# A lower bound from local energies: one C–C π bond and two lone pairs of the molecule CN1C=C1S

The molecule C₃H₅NS (SMILES CN1C=C1S, with its heavy atoms numbered from the left). Bond lengths in Å: C3–C4 1.29. We keep 6 electrons in 4 atom-centred combinations of RHF/6-31G* orbitals, and freeze the other 40. They are 1 = sp(S), 2 = p(C3), 3 = p(C4), 4 = p(S). Only the Coulomb integrals (pp|qq) and the larger exchange integrals (pq|pq) are kept, and the mean field of the others is included in h. Off-diagonal elements of h that are smaller than 30 millihartree are dropped.

H = Σ h_pq E_pq + ½ Σ (pq|rs) (E_pq E_rs − δ_qr E_ps), where E_pq = a†_p↑ a_q↑ + a†_p↓ a_q↓. It is defined by these rounded integrals, in units of 10 millihartree, with h_pq = h_qp and (pq|rs) = (qp|rs) = (rs|pq). Any others are zero.
h11 = −249, h22 = −143, h33 = −180, h44 = −213, h23 = −15, h34 = −10
(11|11) = 58, (11|22) = 16, (11|33) = 25, (11|44) = 46, (22|22) = 62, (22|33) = 34, (22|44) = 17, (33|33) = 64, (33|44) = 27, (44|44) = 48
(14|14) = 8

Proved bounds are rounded outwards, and the gaps between them come from the printed numbers. Means, estimates and other approximate numbers below are rounded one at a time, so a list of them can miss its exact total in the last digit, and one that shows as zero may just be small. The bounds and gains that are used to compare choices come from unrounded coefficients, so a proof with rounded ones can differ from them. Choices that are combined are tuned again together, so their gains do not simply add.

The aim is to bound the lowest energy E with three up and three down electrons from below, using only a guess at the sizes of the ground state's amplitudes.

## A trial state

For an upper bound use a Gutzwiller state ψ. Start from the determinant with these molecular orbitals, given as unnormalized combinations of orbitals 1 to 4:
two electrons in each of (1, 0, 0, 0), (0, 5, 3, 0) and (0, −1, 1, 10)
Expand it in occupations of the original orbitals, and multiply each term by g_p for every doubly occupied p, with g = (1, 0.4, 0.9, 0.7).
Let z1 be the number of electrons in orbital 1 minus one, m1 its up electrons minus its down electrons, and so on. Summing exactly over the determinants of ψ gives, after rounding,
⟨z⟩ ≈ (1.00, 0.07, −0.02, 0.95)
⟨z²⟩ ≈ (1.00, 0.27, 0.29, 0.95)
The off-diagonal elements of h contribute −30.236 to its energy and the rest of H −760.068, both rounded up, so E ≤ −790.30.

## One square for each pair of determinants

Choose any positive number u_I for each determinant I. If H connects I and J by the element t, take the vector v = u_J |I⟩ ± u_I |J⟩, with the sign of t. The nonnegative operator |t| v v†/(u_I u_J) has that same element, and has |t| u_J/u_I and |t| u_I/u_J on its diagonal. Subtracting one of these for every such pair leaves a diagonal operator, with the values
e_I = H_II − Σ_J |H_IJ| u_J/u_I, summed over J ≠ I.
So E is at least the lowest of these local energies, which is Barta's inequality. The off-diagonal elements of H are the h_pq, for an electron that moves between p and q, and the exchange integrals (pq|pq), for two opposite spins that change places or a pair that moves. Measure the local energies from −769, the lowest H_II, and write a determinant by what each orbital holds.

Taking every u = 1 gives Gershgorin's bound.

The lowest local energies are those of these determinants, and of any with the same sum:
|2↑↓2⟩: 0 − 2·15 − 10 = −40
|2202⟩: 27 − 2·15 − 2·10 = −23
|2022⟩: 31 − 2·15 = 1
So E ≥ −769 − 40 = −809. The mean local energy, weighted by u², is about 37.63.
That mean is the energy of u itself when the signs are ignored, so no choice of u can give a bound above it.

## Improving the guess

Raising u for a determinant raises its own local energy and lowers its neighbours'. So u should grow where the local energy is lowest. Take u to be a product of factors g^f, like a Jastrow factor, where each f is a simple function of the occupations. These are the families to try:
- each orbital's charge: z1, z2, z3, z4
- Gutzwiller factors: z1², z2², z3², z4²
- spins across the strong hops: m2 m3, m3 m4
- charges across the strong hops: z2 z3, z3 z4
- both ends of a strong hop charged: z2² z3², z3² z4²
- other pairs of charges: z1 z2, z1 z3, z1 z4, z2 z4
- other coupled spins: m1 m4
A family is promising if it accounts for much of the variation in the local energy. So each round shows the share of its variance, weighted by u², that a least-squares fit gains from the family. But the bound depends only on the lowest local energies, so a family helps only if it tells those determinants from their neighbours. The last column is the lowest local energy with that family added, when all the g are tuned to make it highest (computed, not proved). We take the best by that column, for up to four rounds. After each choice we tune the g with a preference for values near 1, round them, and then adjust them in steps of 0.01 to raise the bound. That preference, as well as the rounding, can leave the bound below the value in the table.

## Round 1

| family | share of the variance | lowest local energy |
| --- | --- | --- |
| each orbital's charge | 94% | −32.0 |
| Gutzwiller factors | 56% | −23.7 |
| spins across the strong hops | 33% | −27.4 |
| charges across the strong hops | 69% | −30.4 |
| both ends of a strong hop charged | 30% | −34.4 |
| other pairs of charges | 82% | −32.0 |
| other coupled spins | 28% | −40.0 |

Take Gutzwiller factors. Tuning, rounding and adjusting the g gives
u = 0.89^(z2²) · 0.79^(z3²) · 3.08^(z4²)

The lowest local energies are those of these determinants, and of any with the same sum, where the ratios are shown rounded:
|2↑↓2⟩: 0 − 30·0.7031 − 10·0.2565 ≈ −23.66
|2202⟩: 27 − 30·1.4223 − 20·0.4110 ≈ −23.89
|2↑2↓⟩: 32 − 10·3.8987 − 15·1.1266 ≈ −23.89
So E ≥ −769 − 23.89 = −792.89. The mean local energy, weighted by u², is about 29.36.

## Round 2

| family | share of the variance | lowest local energy |
| --- | --- | --- |
| each orbital's charge | 57% | −21.4 |
| spins across the strong hops | 1% | −23.7 |
| charges across the strong hops | 55% | −21.4 |
| both ends of a strong hop charged | 1% | −23.7 |
| other pairs of charges | 56% | −21.4 |
| other coupled spins | 1% | −23.7 |

Take each orbital's charge. Tuning, rounding and adjusting the g gives
u = 0.67^(z2²) · 0.94^(z3²) · 1.31^(z4²) · 0.74^(z2) · 0.67^(z3) · 2^(z4)

The lowest local energies are those of these determinants, and of any with the same sum, where the ratios are shown rounded:
|2202⟩: 27 − 30·1.4376 − 20·0.2720 ≈ −21.57
|2022⟩: 31 − 30·1.7537 ≈ −21.61
|2↑2↓⟩: 32 − 10·4.160 − 15·0.787 ≈ −21.41
So E ≥ −769 − 21.62 = −790.62. The mean local energy, weighted by u², is about 4.56.

## Round 3

| family | share of the variance | lowest local energy |
| --- | --- | --- |
| spins across the strong hops | 0% | −21.4 |
| charges across the strong hops | 0% | −21.4 |
| both ends of a strong hop charged | 0% | −21.4 |
| other pairs of charges | 0% | −21.4 |
| other coupled spins | 0% | −21.4 |

None of these beats the previous table's best by more than 2 millihartree, so stop.

## Where the slack is

The bound is about 0.32 below the upper bound. In ψ the squares account for 0.12 of that, and local energies above the lowest for 0.19. Rounding accounts for the remaining 0.01. A perfect u would give about −790.38 (computed, not proved), which is the lowest energy if every off-diagonal element of H is made negative. That is E itself, to these digits, so the fermions' signs cost nothing here.

## Result

So −790.62 ≤ E ≤ −790.30 is proved for this Hamiltonian. The window is 0.32 wide (about 3.2 millihartree). Diagonalizing in floating point gives E ≈ −790.38, which isn't part of the proof.

# The same method for one C–O π bond and four lone pairs of the molecule CC(=O)NO

The molecule C₂H₅NO₂ (SMILES CC(=O)NO, with its heavy atoms numbered from the left). Bond lengths in Å: C2–O3 1.22. We keep 10 electrons in 6 atom-centred combinations of RHF/6-31G* orbitals, and freeze the other 30. They are 1 = sp(O3), 2 = p(O5), 3 = p(C2), 4 = px(O3), 5 = p(N), 6 = p(O3). Only the Coulomb integrals (pp|qq) and the larger exchange integrals (pq|pq) are kept, and the mean field of the others is included in h. Off-diagonal elements of h that are smaller than 20 millihartree are dropped.

H = Σ h_pq E_pq + ½ Σ (pq|rs) (E_pq E_rs − δ_qr E_ps), where E_pq = a†_p↑ a_q↑ + a†_p↓ a_q↓. It is defined by these rounded integrals, in units of 10 millihartree, with h_pq = h_qp and (pq|rs) = (qp|rs) = (rs|pq). Any others are zero.
h11 = −501, h22 = −315, h33 = −325, h44 = −469, h55 = −318, h66 = −464, h25 = −10, h34 = −18, h35 = −15, h45 = 3
(11|11) = 87, (11|22) = 19, (11|33) = 32, (11|44) = 73, (11|55) = 21, (11|66) = 70, (22|22) = 79, (22|33) = 22, (22|44) = 20, (22|55) = 33, (22|66) = 21, (33|33) = 65, (33|44) = 38, (33|55) = 34, (33|66) = 37, (44|44) = 80, (44|55) = 23, (44|66) = 69, (55|55) = 71, (55|66) = 24, (66|66) = 73
(14|14) = 11, (16|16) = 10, (46|46) = 4

The aim is to bound the lowest energy E with five up and five down electrons from below, using only a guess at the sizes of the ground state's amplitudes.

## A trial state

For an upper bound use a Gutzwiller state ψ. Start from the determinant with these molecular orbitals, given as unnormalized combinations of orbitals 1 to 6:
two electrons in each of (1, 0, 0, 0, 0, 0), (0, 20, −1, 0, 0, 0), (0, 0, 8, 20, −1, 0), (0, 0, 5, −2, 20, 0) and (0, 0, 0, 0, 0, 1)
Expand it in occupations of the original orbitals, and multiply each term by g_p for every doubly occupied p, with g = (0.95, 0.95, 0.9, 0.55, 0.6, 0.95).
Summing exactly over the determinants of ψ gives, after rounding,
⟨z⟩ ≈ (1.00, 1.00, −0.23, 0.48, 0.75, 1.00)
⟨z²⟩ ≈ (1.00, 1.00, 0.45, 0.54, 0.76, 1.00)
The off-diagonal elements of h contribute −46.643 to its energy and the rest of H −2297.037, both rounded up, so E ≤ −2343.68.

## One square for each pair of determinants

The off-diagonal elements of H are the h_pq, for an electron that moves between p and q, and the exchange integrals (pq|pq), for two opposite spins that change places or a pair that moves. Measure the local energies from −2305, the lowest H_II, and write a determinant by what each orbital holds.

Taking every u = 1 gives Gershgorin's bound.

The lowest local energies are those of these determinants, and of any with the same sum:
|22↑↓22⟩: 0 − 2·18 − 15 − 3 = −54
|220222⟩: 3 − 2·18 − 2·15 = −63
|22↑2↓2⟩: 15 − 2·15 − 18 − 10 − 3 = −46
So E ≥ −2305 − 63 = −2368. The mean local energy, weighted by u², is about 26.64.

## Improving the guess

Take u to be a product of factors g^f, like a Jastrow factor, where each f is a simple function of the occupations. These are the families to try:
- each orbital's charge: z1, z2, z3, z4, z5, z6
- Gutzwiller factors: z1², z2², z3², z4², z5², z6²
- spins across the strong hops: m2 m5, m3 m4, m3 m5
- charges across the strong hops: z2 z5, z3 z4, z3 z5
- both ends of a strong hop charged: z2² z5², z3² z4², z3² z5²
- other pairs of charges: z1 z3, z1 z4, z1 z6, z3 z6, z4 z6, z5 z6
- other coupled spins: m1 m4, m1 m6, m4 m5, m4 m6
The last column is the lowest local energy with that family added, when all the g are tuned to make it highest (computed, not proved).

## Round 1

| family | share of the variance | lowest local energy |
| --- | --- | --- |
| each orbital's charge | 89% | −45.5 |
| Gutzwiller factors | 65% | −49.9 |
| spins across the strong hops | 27% | −56.6 |
| charges across the strong hops | 72% | −50.4 |
| both ends of a strong hop charged | 51% | −54.2 |
| other pairs of charges | 61% | −45.5 |
| other coupled spins | 20% | −63.0 |

Take each orbital's charge. Tuning, rounding and adjusting the g gives
u = 4.03^(z2) · 0.48^(z3) · 0.55^(z4) · 0.95^(z5)

The lowest local energies are those of these determinants, and of any with the same sum, where the ratios are shown rounded:
|22↑↓22⟩: 0 − 18·1.1458 − 18·0.8727 − 15·0.5053 − 3·0.5789 ≈ −45.65
|220222⟩: 3 − 36·0.873 − 30·0.505 ≈ −43.58
|22↑2↓2⟩: 15 − 15·1.97917 − 18·0.87273 − 15·0.50526 − 3·1.72727 − 10·0.23573 ≈ −45.51
So E ≥ −2305 − 45.65 = −2350.65. The mean local energy, weighted by u², is about −12.66.

## Round 2

| family | share of the variance | lowest local energy |
| --- | --- | --- |
| Gutzwiller factors | 10% | −38.8 |
| spins across the strong hops | 6% | −40.5 |
| charges across the strong hops | 6% | −40.5 |
| both ends of a strong hop charged | 12% | −40.9 |
| other pairs of charges | 3% | −45.5 |
| other coupled spins | 4% | −43.9 |

Take Gutzwiller factors. Tuning, rounding and adjusting the g gives
u = 1.44^(z1) · 2.08^(z2) · 0.38^(z3) · 0.7^(z4) · 1.05^(z5) · 1.21^(z6) · 2.08^(z2²) · 0.95^(z3²) · 0.75^(z4²) · 0.79^(z5²)

The lowest local energies are those of these determinants, and of any with the same sum, where the ratios are shown rounded:
|22↑↓22⟩: 0 − 18·1.3125 − 18·0.3868 − 15·0.4352 − 3·0.6329 ≈ −39.01
|22↑2↓2⟩: 15 − 15·2.0738 − 18·0.6876 − 3·1.5800 − 15·0.2716 − 10·0.1917 ≈ −39.21
|2↑↓222⟩: 32 − 10·5.2157 − 18·0.6876 − 15·0.4352 ≈ −39.06
So E ≥ −2305 − 39.22 = −2344.22. The mean local energy, weighted by u², is about −28.79.

## Round 3

| family | share of the variance | lowest local energy |
| --- | --- | --- |
| spins across the strong hops | 6% | −38.8 |
| charges across the strong hops | 6% | −38.8 |
| both ends of a strong hop charged | 6% | −38.8 |
| other pairs of charges | 6% | −38.8 |
| other coupled spins | 6% | −38.8 |

None of these beats the previous table's best by more than 2 millihartree, so stop.

## Where the slack is

The bound is about 0.54 below the upper bound. In ψ the squares account for 0.21 of that, and local energies above the lowest for 0.33. A perfect u would give about −2343.77 (computed, not proved), which is the lowest energy if every off-diagonal element of H is made negative. The rest of the way to E is the price of ignoring the signs, which can't all be favourable around every loop of moves.

## Result

So −2344.22 ≤ E ≤ −2343.68 is proved for this Hamiltonian. The window is 0.54 wide (about 5.4 millihartree). Diagonalizing in floating point gives E ≈ −2343.76, which isn't part of the proof.

# The same method for 5 electrons in 4 orbitals of the radical CC(=O)C=[N] with its O–C2–C4–N dihedral at 0°

The radical C₃H₄NO (SMILES CC(=O)C=[N], with its heavy atoms numbered from the left), turned about its C2–C4 bond so that the dihedral O–C2–C4–N is 0° (from 142°). Bond lengths in Å: C4–N 1.22. We keep 5 electrons in 4 atom-centred combinations of ROHF/6-31G orbitals of the doublet, and freeze the other 32. They are 1 = sp(N), 2 = p(C4), 3 = p(N), 4 = p′(N). Only the Coulomb integrals (pp|qq) and the larger exchange integrals (pq|pq) are kept, and the mean field of the others is included in h.

H = Σ h_pq E_pq + ½ Σ (pq|rs) (E_pq E_rs − δ_qr E_ps), where E_pq = a†_p↑ a_q↑ + a†_p↓ a_q↓. It is defined by these rounded integrals, in units of 10 millihartree, with h_pq = h_qp and (pq|rs) = (qp|rs) = (rs|pq). Any others are zero.
h11 = −292, h22 = −176, h33 = −267, h44 = −255, h23 = −18
(11|11) = 77, (11|22) = 31, (11|33) = 66, (11|44) = 61, (22|22) = 62, (22|33) = 36, (22|44) = 35, (33|33) = 73, (33|44) = 61, (44|44) = 62
(13|13) = 10, (14|14) = 9, (34|34) = 3

The aim is to bound the lowest energy E with three up and two down electrons from below, using only a guess at the sizes of the ground state's amplitudes.

## A trial state

For an upper bound use a Gutzwiller state ψ. Start from the determinant with these molecular orbitals, given as unnormalized combinations of orbitals 1 to 4:
two electrons in each of (1, 0, 0, 0) and (0, 1, 1, 0)
one up electron in (0, 0, 0, 1)
Expand it in occupations of the original orbitals, and multiply each term by g_p for every doubly occupied p, with g = (1, 0.7, 0.7, 1).
Summing exactly over the determinants of ψ gives, after rounding,
⟨z⟩ ≈ (1.00, 0.00, 0.00, 0.00)
⟨z²⟩ ≈ (1.00, 0.33, 0.33, 0.00)
The off-diagonal elements of h contribute −33.82 to its energy and the rest of H −767.14, both rounded up, so E ≤ −800.96.

## One square for each pair of determinants

The off-diagonal elements of H are the h_pq, for an electron that moves between p and q, and the exchange integrals (pq|pq), for two opposite spins that change places or a pair that moves. Measure the local energies from −779, the lowest H_II, and write a determinant by what each orbital holds.

Taking every u = 1 gives Gershgorin's bound.

The lowest local energies are those of these determinants, and of any with the same sum:
|2↓↑↑⟩: 0 − 2·18 = −36
|2↑↓↑⟩: 3 − 2·18 − 3 = −36
|2↑02⟩: 6 − 18 − 10 − 3 = −25
So E ≥ −779 − 36 = −815. The mean local energy, weighted by u², is about 12.08.

## Improving the guess

Take u to be a product of factors g^f, like a Jastrow factor, where each f is a simple function of the occupations. These are the families to try:
- each orbital's charge: z1, z2, z3, z4
- Gutzwiller factors: z1², z2², z3², z4²
- each orbital's spin: m1, m2, m3, m4
- spins across the strong hops: m2 m3
- charges across the strong hops: z2 z3
- both ends of a strong hop charged: z2² z3²
- other pairs of charges: z1 z3, z1 z4, z2 z4, z3 z4
- other coupled spins: m1 m3, m1 m4, m3 m4
The last column is the lowest local energy with that family added, when all the g are tuned to make it highest (computed, not proved).

## Round 1

| family | share of the variance | lowest local energy |
| --- | --- | --- |
| each orbital's charge | 71% | −36.0 |
| Gutzwiller factors | 33% | −25.9 |
| each orbital's spin | 2% | −34.6 |
| spins across the strong hops | 15% | −25.9 |
| charges across the strong hops | 17% | −28.2 |
| both ends of a strong hop charged | 11% | −25.9 |
| other pairs of charges | 16% | −36.0 |
| other coupled spins | 1% | −36.0 |

Take Gutzwiller factors. Tuning, rounding and adjusting the g gives
u = 0.85^(z2²) · 0.85^(z3²)

The lowest local energies are those of these determinants, and of any with the same sum, where the ratios are shown rounded:
|2↓↑↑⟩: 0 − 36·0.7225 ≈ −26.01
|2↑↓↑⟩: 3 − 36·0.7225 − 3·1.0000 ≈ −26.01
|220↑⟩: 34 − 36·1.3841 − 10·1.0000 ≈ −25.83
So E ≥ −779 − 26.01 = −805.01. The mean local energy, weighted by u², is about 9.09.

## Round 2

| family | share of the variance | lowest local energy |
| --- | --- | --- |
| each orbital's charge | 60% | −23.3 |
| each orbital's spin | 5% | −25.1 |
| spins across the strong hops | 7% | −25.9 |
| charges across the strong hops | 35% | −23.4 |
| both ends of a strong hop charged | 2% | −25.9 |
| other pairs of charges | 23% | −24.7 |
| other coupled spins | 1% | −25.9 |

Take each orbital's charge. Tuning, rounding and adjusting the g gives
u = 0.76^(z2²) · 0.86^(z3²) · 1.73^(z1) · 0.7^(z2) · 0.7^(z3) · 1.17^(z4)

The lowest local energies are those of these determinants, and of any with the same sum, where the ratios are shown rounded:
|2↓↑↑⟩: 0 − 36·0.6536 ≈ −23.53
|2↑↓↑⟩: 3 − 36·0.6536 − 3·1.0000 ≈ −23.53
|202↑⟩: 32 − 36·1.53 ≈ −23.08
So E ≥ −779 − 23.53 = −802.53. The mean local energy, weighted by u², is about −6.35.

## Round 3

| family | share of the variance | lowest local energy |
| --- | --- | --- |
| each orbital's spin | 26% | −22.4 |
| spins across the strong hops | 26% | −23.3 |
| charges across the strong hops | 15% | −23.2 |
| both ends of a strong hop charged | 11% | −23.3 |
| other pairs of charges | 16% | −23.2 |
| other coupled spins | 6% | −23.3 |

Take each orbital's spin. Tuning, rounding and adjusting the g gives
u = 0.76^(z2²) · 0.87^(z3²) · 1.72^(z1) · 0.7^(z2) · 0.7^(z3) · 1.18^(z4) · 0.7^(m2) · 0.74^(m3) · 2.03^(m4)

The lowest local energies are those of these determinants, and of any with the same sum, where the ratios are shown rounded:
|2↓↑↑⟩: 0 − 36·0.6255 ≈ −22.52
|2↑↓↑⟩: 3 − 36·0.699 − 3·0.133 ≈ −22.56
|202↑⟩: 32 − 18·1.5988 − 18·1.4307 ≈ −22.53
So E ≥ −779 − 22.57 = −801.57. The mean local energy, weighted by u², is about −12.80.

## Round 4

| family | share of the variance | lowest local energy |
| --- | --- | --- |
| spins across the strong hops | 10% | −22.4 |
| charges across the strong hops | 16% | −22.3 |
| both ends of a strong hop charged | 14% | −22.4 |
| other pairs of charges | 16% | −22.3 |
| other coupled spins | 10% | −22.4 |

None of these beats the previous table's best by more than 2 millihartree, so stop.

## Where the slack is

The bound is about 0.61 below the upper bound. In ψ the squares account for 0.51 of that, and local energies above the lowest for 0.09. Rounding accounts for the remaining 0.01. A perfect u would give about −801.34 (computed, not proved), which is the lowest energy if every off-diagonal element of H is made negative. That is E itself, to these digits, so the fermions' signs cost nothing here.

## Result

So −801.57 ≤ E ≤ −800.96 is proved for this Hamiltonian. The window is 0.61 wide (about 6.1 millihartree). Diagonalizing in floating point gives E ≈ −801.34, which isn't part of the proof.

# The same method for one B–N π bond and one N–H σ bond of iminoborane with its B–N bond stretched to 1.45 Å

Iminoborane (BH₂N, SMILES B=N), with its B–N bond stretched from 1.24 to 1.45 Å. Bond lengths in Å: N–H4 0.99. We keep 4 electrons in 4 atom-centred combinations of RHF/6-31G* orbitals, and freeze the other 10. They are 1 = sp(N→H4), 2 = s(H4), 3 = p(B), 4 = p(N). Only the Coulomb integrals (pp|qq) and the larger exchange integrals (pq|pq) are kept, and the mean field of the others is included in h.

H = Σ h_pq E_pq + ½ Σ (pq|rs) (E_pq E_rs − δ_qr E_ps), where E_pq = a†_p↑ a_q↑ + a†_p↓ a_q↓. It is defined by these rounded integrals, in units of 5 millihartree, with h_pq = h_qp and (pq|rs) = (qp|rs) = (rs|pq). Any others are zero.
h11 = −493, h22 = −318, h33 = −205, h44 = −409, h12 = −94, h34 = −23
(11|11) = 195, (11|22) = 109, (11|33) = 56, (11|44) = 141, (22|22) = 160, (22|33) = 40, (22|44) = 82, (33|33) = 97, (33|44) = 62, (44|44) = 139
(14|14) = 17

The aim is to bound the lowest energy E with two up and two down electrons from below, using only a guess at the sizes of the ground state's amplitudes.

## A trial state

For an upper bound use a Gutzwiller state ψ. Start from the determinant with these molecular orbitals, given as unnormalized combinations of orbitals 1 to 4:
two electrons in each of (10, 7, 0, 0) and (0, 0, 1, 2)
Expand it in occupations of the original orbitals, and multiply each term by g_p for every doubly occupied p, with g = (0.85, 0.85, 0.6, 0.65).
Summing exactly over the determinants of ψ gives, after rounding,
⟨z⟩ ≈ (0.29, −0.29, −0.42, 0.42)
⟨z²⟩ ≈ (0.48, 0.48, 0.47, 0.47)
The off-diagonal elements of h contribute −216.63 to its energy and the rest of H −934.07, both rounded up, so E ≤ −1150.70.

## One square for each pair of determinants

The off-diagonal elements of H are the h_pq, for an electron that moves between p and q, and the exchange integrals (pq|pq), for two opposite spins that change places or a pair that moves. Measure the local energies from −966, the lowest H_II, and write a determinant by what each orbital holds.

Taking every u = 1 gives Gershgorin's bound.

The lowest local energies are those of these determinants, and of any with the same sum:
|20↑↓⟩: 0 − 2·94 − 2·23 = −234
|↑↓02⟩: 14 − 2·94 − 2·23 = −220
|↑↓↑↓⟩: 31 − 2·94 − 2·23 − 17 = −220
So E ≥ −966 − 234 = −1200. The mean local energy, weighted by u², is about −72.14.

## Improving the guess

Take u to be a product of factors g^f, like a Jastrow factor, where each f is a simple function of the occupations. These are the families to try:
- each orbital's charge: z1, z2, z3, z4
- Gutzwiller factors: z1², z2², z3², z4²
- spins across the strong hops: m1 m2
- charges across the strong hops: z1 z2
- both ends of a strong hop charged: z1² z2²
- other pairs of charges: z1 z3, z1 z4, z2 z4, z3 z4
- other coupled spins: m1 m4, m3 m4
The last column is the lowest local energy with that family added, when all the g are tuned to make it highest (computed, not proved).

## Round 1

| family | share of the variance | lowest local energy |
| --- | --- | --- |
| each orbital's charge | 34% | −220.5 |
| Gutzwiller factors | 13% | −227.1 |
| spins across the strong hops | 28% | −227.7 |
| charges across the strong hops | 17% | −227.1 |
| both ends of a strong hop charged | 0% | −227.1 |
| other pairs of charges | 36% | −227.5 |
| other coupled spins | 26% | −227.5 |

Take each orbital's charge. Tuning, rounding and adjusting the g gives
u = 1.04^(z1) · 0.96^(z2)

The lowest local energies are those of these determinants, and of any with the same sum, where the ratios are shown rounded:
|20↑↓⟩: 0 − 188·0.9231 − 46·1.0000 ≈ −219.54
|↑↓02⟩: 14 − 94·1.0833 − 94·0.9231 − 46·1.0000 ≈ −220.60
|↑↓↑↓⟩: 31 − 94·1.0833 − 94·0.9231 − 63·1.0000 ≈ −220.60
So E ≥ −966 − 220.61 = −1186.61. The mean local energy, weighted by u², is about −76.63.

## Round 2

| family | share of the variance | lowest local energy |
| --- | --- | --- |
| Gutzwiller factors | 14% | −197.2 |
| spins across the strong hops | 30% | −203.8 |
| charges across the strong hops | 18% | −204.1 |
| both ends of a strong hop charged | 0% | −203.8 |
| other pairs of charges | 38% | −210.4 |
| other coupled spins | 28% | −209.7 |

Take Gutzwiller factors. Tuning, rounding and adjusting the g gives
u = 1.12^(z1) · 0.84^(z2) · 0.82^(z3) · 1.32^(z4) · 0.94^(z1²) · 0.94^(z2²) · 0.86^(z3²) · 0.86^(z4²)

The lowest local energies are those of these determinants, and of any with the same sum, where the ratios are shown rounded:
|20↑↓⟩: 0 − 188·0.84880 − 23·1.19058 − 23·0.45945 ≈ −197.53
|↑↓02⟩: 14 − 94·1.178133 − 94·0.662700 − 46·0.839930 ≈ −197.68
|2020⟩: 86 − 188·0.8488 − 46·2.1765 − 17·1.3890 ≈ −197.31
So E ≥ −966 − 197.68 = −1163.68. The mean local energy, weighted by u², is about −103.18.

## Round 3

| family | share of the variance | lowest local energy |
| --- | --- | --- |
| spins across the strong hops | 42% | −197.2 |
| charges across the strong hops | 45% | −194.9 |
| both ends of a strong hop charged | 19% | −197.2 |
| other pairs of charges | 48% | −188.7 |
| other coupled spins | 42% | −195.7 |

Take other pairs of charges. Tuning, rounding and adjusting the g gives
u = 1.14^(z1) · 0.8^(z2) · 0.76^(z3) · 1.44^(z4) · 0.92^(z1²) · 0.92^(z2²) · 0.66^(z3²) · 0.66^(z4²) · 1.33^(z1 z3) · 1.62^(z1 z4) · 1.33^(z2 z4) · 0.7^(z3 z4)

The lowest local energies are those of these determinants, and of any with the same sum, where the ratios are shown rounded:
|↑↓↓↑⟩: 14 − 94·1.2061 − 94·0.5940 − 23·1.1791 − 23·0.3284 ≈ −189.88
|↑↓02⟩: 14 − 94·1.1046 − 94·0.6486 − 46·0.8481 ≈ −189.81
|↑↓↑↓⟩: 31 − 94·1.2061 − 94·0.5940 − 23·1.1791 − 17·1.0000 − 23·0.3284 ≈ −189.88
So E ≥ −966 − 189.89 = −1155.89. The mean local energy, weighted by u², is about −132.37.

## Round 4

| family | share of the variance | lowest local energy |
| --- | --- | --- |
| spins across the strong hops | 44% | −188.7 |
| charges across the strong hops | 0% | −188.7 |
| both ends of a strong hop charged | 0% | −188.7 |
| other coupled spins | 44% | −186.3 |

Take other coupled spins. Tuning, rounding and adjusting the g gives
u = 1.05^(z1) · 0.72^(z2) · 0.83^(z3) · 1.6^(z4) · 0.92^(z1²) · 0.92^(z2²) · 1.04^(z3²) · 1.05^(z4²) · 1.14^(z1 z3) · 1.16^(z1 z4) · 1.14^(z2 z4) · 0.72^(z3 z4) · 1.03^(m1 m4) · 0.43^(m3 m4)

The lowest local energies are those of these determinants, and of any with the same sum, where the ratios are shown rounded:
|20↑↓⟩: 0 − 94·0.834 − 94·0.787 − 23·1.122 − 23·0.379 ≈ −186.90
|↑↓02⟩: 14 − 94·1.10174 − 94·0.65024 − 23·0.81929 − 23·0.77226 ≈ −187.29
|↑↓↓↑⟩: 14 − 94·1.19838 − 94·0.56348 − 23·1.22057 − 23·0.32846 ≈ −187.24
So E ≥ −966 − 187.3 = −1153.3. The mean local energy, weighted by u², is about −155.83.

## Where the slack is

The bound is about 2.60 below the upper bound. In ψ the squares account for 1.35 of that, and local energies above the lowest for 1.24. Rounding accounts for the remaining 0.01. A perfect u would give about −1151.59 (computed, not proved), which is the lowest energy if every off-diagonal element of H is made negative. That is E itself, to these digits, so the fermions' signs cost nothing here.

## Result

So −1153.30 ≤ E ≤ −1150.70 is proved for this Hamiltonian. The window is 2.60 wide (about 13 millihartree). Diagonalizing in floating point gives E ≈ −1151.59, which isn't part of the proof.